Does a stack of two dielectric layers reflect at every angle up to 45°?

An infinite stack of period 1 has thicknesses d = 0.5 and 0.5 and permittivities ε = 2.5 and 2. Let ν be the period over the vacuum wavelength, and λ = (2πν)². Light that has angle θ in vacuum obeys −(p u′)′ = λ w u, with p = 1 and w = ε − sin²θ for TE waves, or p = 1/ε and w = 1 − sin²θ/ε for TM waves. The first gap runs from ν₁ to ν₂. Is any frequency in it for both polarizations and all θ ≤ 45°?

Bounds are rounded outwards (lower ones down, upper ones up). Percentages come from the printed numbers.

As θ grows w falls, so by min–max every edge rises, and only ν₂ at 0° and ν₁ at 45° matter. At 0° the two polarizations have the same bands, so start there with TE. The edges are the two lowest antiperiodic eigenvalues λⱼ = 1/xⱼ, and by Hadamard's theorem the period's transfer matrix has (2 + tr T)/4 = Π(1 − λxⱼ). A layer with r = d/p, m = wd and φ² = λrm multiplies (u, pu′) by [[cos φ, r sin φ/φ], [−λm sin φ/φ, cos φ]]. The running product T is a power series with exact rational coefficients, shown here cut short and rounded:

through layer | r | m | T₁₁ | T₁₂ | T₂₁ | T₂₂
1 | 0.5 | 1.25 | 1 − 0.3125λ + 0.016276λ² | 0.5 − 0.052083λ | −1.25λ + 0.13021λ² | 1 − 0.3125λ + 0.016276λ²
2 | 0.5 | 1 | 1 − 1.1875λ + 0.22201λ² | 1 − 0.375λ | −2.25λ + 0.83854λ² | 1 − 1.0625λ + 0.19857λ²

The full, unrounded product has
(2 + tr T)/4 ≈ 1 − 0.5625 λ + 0.10514323 λ² − 0.0078613281 λ³ + 0.00031487904 λ⁴ − 7.8476043×10⁻⁶ λ⁵ + …

The xⱼ are the Green's operator's eigenvalues, all positive, and Newton's identities give its traces sₙ = Σ xⱼⁿ:
s₁ = Σr Σm/4 = 1×2.25/4 = 0.5625
s₂ ≈ 0.5625 s₁ − 0.10514323 × 2 ≈ 0.10611979
s₃ ≈ 0.5625 s₂ − 0.10514323 s₁ + 0.0078613281 × 3 ≈ 0.024133299
s₄ ≈ 0.5625 s₃ − 0.10514323 s₂ + 0.0078613281 s₁ − 0.00031487904 × 4 ≈ 0.0055796841
s₅ ≈ 0.5625 s₄ − 0.10514323 s₃ + 0.0078613281 s₂ − 0.00031487904 s₁ + 7.8476043×10⁻⁶ × 5 ≈ 0.0012974803

Since x₁ ≤ s₁, ν₁ ≥ 0.212 (Lyapunov, Krein). The ratio sₙ/sₙ₋₁ bounds x₁ from below, being a weighted mean of the xⱼ. Likewise the roots of (s₃ − xs₂)(s₅ − xs₄) = (s₄ − xs₃)² are Ritz values, and bound x₁ and x₂ from below. From these s₂ to s₅, x² − 0.3126322x + 0.01851834 ≈ 0, so x₁ ≥ 0.23323 and x₂ ≥ 0.0793. Each leaves less of s₅ for the other: x₁⁵ + x₂⁵ ≤ s₅, with x₂ ≤ x₁, gives x₁ ≤ 0.26450 and x₂ ≤ 0.228. The exact traces confirm all four. Without rounding, in terms of ν = 1/(2π√x), and ending at other traces, against a true gap of about 0.02361 (uncertified, from the roots of 2 + tr T):

last trace | ν₁ | ν₂ | share of the gap proved
1 | ≥ 0.212 | ≥ 0.300 | none
2 | [0.278, 0.367] | ≥ 0.331 | none
3 | [0.296, 0.334] | ≥ 0.332 | none
4 | [0.304, 0.331] | [0.333, 1.183] | 8.47%
5 | [0.309, 0.330] | [0.333, 0.565] | 12.7%
6 | [0.315, 0.327] | [0.336, 0.376] | 38.1%
7 | [0.3210, 0.3231] | [0.3429, 0.3487] | 83.9%
8 | [0.32194, 0.32216] | [0.34527, 0.34600] | 97.9%
9 | [0.322031, 0.322055] | [0.345606, 0.345693] | 99.8%

For TM at 45°:

through layer | r | m | T₁₁ | T₁₂ | T₂₁ | T₂₂
1 | 1.25 | 0.4 | 1 − 0.25λ + 0.010417λ² | 1.25 − 0.10417λ | −0.4λ + 0.033333λ² | 1 − 0.25λ + 0.010417λ²
2 | 1 | 0.375 | 1 − 0.8375λ + 0.12148λ² | 2.25 − 0.65104λ | −0.775λ + 0.22552λ² | 1 − 0.90625λ + 0.13151λ²

The full, unrounded product has
(2 + tr T)/4 ≈ 1 − 0.4359375 λ + 0.06324870 λ² − 0.003670586 λ³ + 0.0001141176 λ⁴ − 2.207573×10⁻⁶ λ⁵ + …

s₁ = Σr Σm/4 = 2.25×0.775/4 = 0.4359375
s₂ ≈ 0.4359375 s₁ − 0.06324870 × 2 ≈ 0.06354410
s₃ ≈ 0.4359375 s₂ − 0.06324870 s₁ + 0.003670586 × 3 ≈ 0.01114053
s₄ ≈ 0.4359375 s₃ − 0.06324870 s₂ + 0.003670586 s₁ − 0.0001141176 × 4 ≈ 0.001981169
s₅ ≈ 0.4359375 s₄ − 0.06324870 s₃ + 0.003670586 s₂ − 0.0001141176 s₁ + 2.207573×10⁻⁶ × 5 ≈ 0.0003535756

From these s₂ to s₅, x² − 0.222656x + 0.00785812 ≈ 0, so x₁ ≥ 0.17867 and x₂ ≥ 0.0439. Then x₁ ≤ 0.20402 and x₂ ≤ 0.177. The exact traces confirm all four. Without rounding, in terms of ν = 1/(2π√x), and ending at other traces, against a true gap of about 0.01900:

last trace | ν₁ | ν₂ | share of the gap proved
1 | ≥ 0.241 | ≥ 0.340 | none
2 | [0.316, 0.417] | ≥ 0.376 | none
3 | [0.336, 0.381] | ≥ 0.378 | none
4 | [0.346, 0.378] | [0.378, 1.441] | none
5 | [0.352, 0.377] | [0.378, 0.759] | 5.26%
6 | [0.357, 0.376] | [0.379, 0.453] | 15.8%
7 | [0.3669, 0.3717] | [0.384, 0.395] | 64.7%
8 | [0.36915, 0.36973] | [0.3877, 0.3892] | 94.6%
9 | [0.369402, 0.369465] | [0.38835, 0.38852] | 99.4%

So ν₁ at 45° lies in [0.369402, 0.369465] for TM, and nine traces likewise put it in [0.36169, 0.36171] for TE, against [0.345606, 0.345693] for ν₂ at 0°. Hence the first gaps share no frequency, even for TE alone.